Bounds from closed walks for the Hubbard model of poly(1,3-cyclobutadienylene)

An infinite chain of C4H2 units is modelled by one π orbital on each of the sites A, B, C, D (carbon). Each cell's bonds, with the far end's cell offset in brackets, are of two types:
  α: A–B, A–D, B–C, C–D, with t = 2.4
  β: C–A(1), with t = 2.2
Coordination numbers are 3 for A and C, and 2 for B and D.

  H = −Σ_bonds t T_ij + Σ_sites U d_i,

with T_ij = Σ_σ (c†_iσ c_jσ + h.c.), n_i = n_i↑ + n_i↓ and d_i = n_i↑ n_i↓. Here U = 4. Energies are in eV. There is n = 1 electron per site, and e is the ground-state energy per site. What do closed walks prove about e and ⟨d⟩?

Bounds are rounded outwards (lower ones down, upper ones up). Gaps come from the printed bounds, as does the percentage after “at least”, which is rounded down.

The Langer–Mattis bound. The lattice is bipartite, so averaging over particle–hole conjugation makes every ⟨n_iσ⟩ = ½. Then b_iσ = (2n_i,−σ − 1)c_iσ has {b, b†} = 1 and ⟨{c, b†}⟩ = 0, so c and b obey Pauli's principle as two orbitals would. Since d = (c†b + b†c)/4 + n_σ/2, H is quadratic in them apart from U/4 per site, and a level ε of the hopping matrix gives the block [[ε, 0.5], [0.5, 0]] for each spin. Filling the negative levels gives
  e ≥ 1 − avg √(ε² + 1),
where avg is the mean over that matrix's spectrum. The Fermi sea in a staggered magnetic field ±Δ has ⟨d_i⟩ = ¼ − m_i², m_i being its staggered shift of ⟨n_i↑⟩. With |U|m² ≥ 2Δm − Δ²/|U|,
  e ≤ 1 + Δ²/4 − avg √(ε² + Δ²).

At wave number k the levels solve ε⁴ − 27.88ε² + (50.688 cos k)ε = 0. Let w count the walks of j steps to each site, weighted by the product of their t. Then Σw², averaged over the start, is M_2j = avg ε^2j.
  From A (and likewise C), by j:
    1: 2.4 on B, D; 2.2 on C(−1). Σw² = 16.36.
    2: 16.36 on A; 11.52 on C; 5.28 on B(−1), D(−1). Σw² = 456.1168.
    3: 66.912 on B, D; 61.336 on C(−1); 25.344 on A(−1), A(1). Σw² ≈ 14001.
  From B (and likewise D), by j:
    1: 2.4 on A, C. Σw² = 11.52.
    2: 11.52 on B, D; 5.28 on C(−1), A(1). Σw² = 321.1776.
    3: 66.912 on A, C; 12.672 on B(−1), D(−1), B(1), D(1). Σw² ≈ 9596.7.
Carried on to j = 6, this gives M_2 = (2 × 16.36 + 2 × 11.52)/4 = 13.94, M_4 = (2 × 456.1168 + 2 × 321.1776)/4 = 388.6472, M_6 ≈ 11799, M_8 ≈ 373720, M_10 ≈ 12167000 and M_12 ≈ 403710000. Numbers marked ≈ are rounded from exact fractions, which the later steps use.

In x = ε², the square root has negative even derivatives and positive odd ones. So Gauss's quadrature overestimates its mean, and Radau's, with an extra node at x = 0, underestimates it.
  One Gauss node, at M_2: e ≥ 1 − √(13.94 + 1) ≥ −2.8653.
  One Radau node, at M_4/M_2 = 27.88 with weight M_2²/M_4 = 0.5, and Δ = 1.2: 1 + 0.36 − (0.5) × 1.2 − (0.5)√(27.88 + 1.44) gives e ≤ −1.9473.
More nodes are zeros of the orthogonal polynomials P_(j+1) = εP_j − a_j P_(j−1), with a_j = 13.94, 13.94, ≈4.9581, ≈13.629, ≈7.6029, ≈7.8895. An equation with ≈ has rounded coefficients, and the nodes solve the exact one. Each sum is of weight × square root, and its bound is certified from unrounded values.
  Gauss, to M_6: x² − 32.838x + 69.116 ≈ 0 at 2.26034 and 30.57777; 0.58755 × 1.80564 + 0.41245 × 5.61941 ≈ 3.37863, so e ≥ −2.3787.
  Radau, to M_8, Δ = 1.12: x² − 46.467x + 449.08 ≈ 0 at 13.70928 and 32.75738; 0.42305 × 1.12000 + 0.26036 × 3.86829 + 0.31659 × 5.83196 ≈ 3.32730, so e ≤ −2.0137.
  Gauss, to M_10: x³ − 54.07x² + 698.74x − 525.48 ≈ 0 at 0.800940, 19.333149 and 33.935440; 0.492076 × 1.341991 + 0.252751 × 4.509229 + 0.255173 × 5.910621 ≈ 3.308305, so e ≥ −2.3084.
  Radau, to M_12, Δ = 1.06: x³ − 61.959x² + 1065.3x − 4068.5 ≈ 0 at 5.32794, 22.13861 and 34.49248; 0.36841 × 1.06000 + 0.16624 × 2.53999 + 0.24258 × 4.82309 + 0.22277 × 5.96792 ≈ 3.31222, so e ≤ −2.0313.
Walks of 16 steps give −2.2967 ≤ e ≤ −2.0362, and of 24 steps give −2.2884 ≤ e ≤ −2.0375, and of 32 steps give −2.2878 ≤ e ≤ −2.0377, in <0.1 s. By Radau's rule the lower formula is at most −2.2876.

Anderson's bound instead spreads one cell of H − μN over equivalent terms of an operator h on the sites C0 A1 B1 C1 D1 A2, numbered from 1, and takes its lowest level over all particle numbers. Sites are named by position, so B1 is site B of cell 1. The best weights, at μ = 2, round to
  h = −9.6(T_23 + T_25 + T_34 + T_45)/4 − 2.2(T_12 + T_46)/2 − 0.34(d_1 + d_6)/2 + 8.34(d_2 + d_4)/2 + 8(d_3 + d_5)/2 + 0.17(n_1 + n_6)/2 − 4.17(n_2 + n_4)/2 − 4(n_3 + n_5)/2.
With 0, 1, 2, … electrons the lowest levels are about 0.00, −6.93, −13.09, −14.89, −16.13, −16.976, −16.977, −16.976, −16.13, −14.89, −13.09, −6.93, 0.00. The proved minimum gives e ≥ [−16.9768 + 2 × 4]/4 = −2.2442.
Below, U varies, and the best bounds' gap is relative to |upper bound|.
U | Langer–Mattis | cluster | upper bound | gap
1 | −2.7208 | −2.8014 | −2.6530 | 2.6%
2 | −2.5587 | −2.6032 | −2.4359 | 5.0%
4 | −2.2878 | −2.2442 | −2.0377 | 10%
8 | −1.8679 | −1.6738 | −1.4333 | 17%
16 | −1.3225 | −1.0331 | −0.8258 | 25%
The cluster is better at U = 4, 8 and 16. At large U the two formulas tend to −27.88/|U| and −13.94/|U|.

At U = 4, a matrix-product state of bond dimension 100 improves the upper bound to −2.1199, so at least 32% of the gap between the two 32-step bounds lies on the upper side. Thus −2.2442 ≤ e ≤ −2.1199 eV. The lower bound comes from the cluster, as worked above. Since e is concave in U with slope ⟨d⟩, the chord to U = 8 gives ⟨d⟩ ≥ (−1.6738 + 2.1199)/4 ≥ 0.111, and that to U = 1 gives ⟨d⟩ ≤ (−2.1199 + 2.7208)/3 ≤ 0.201. Uncertified, the lower formula's slope is 0.123, and the best trial state has 0.163.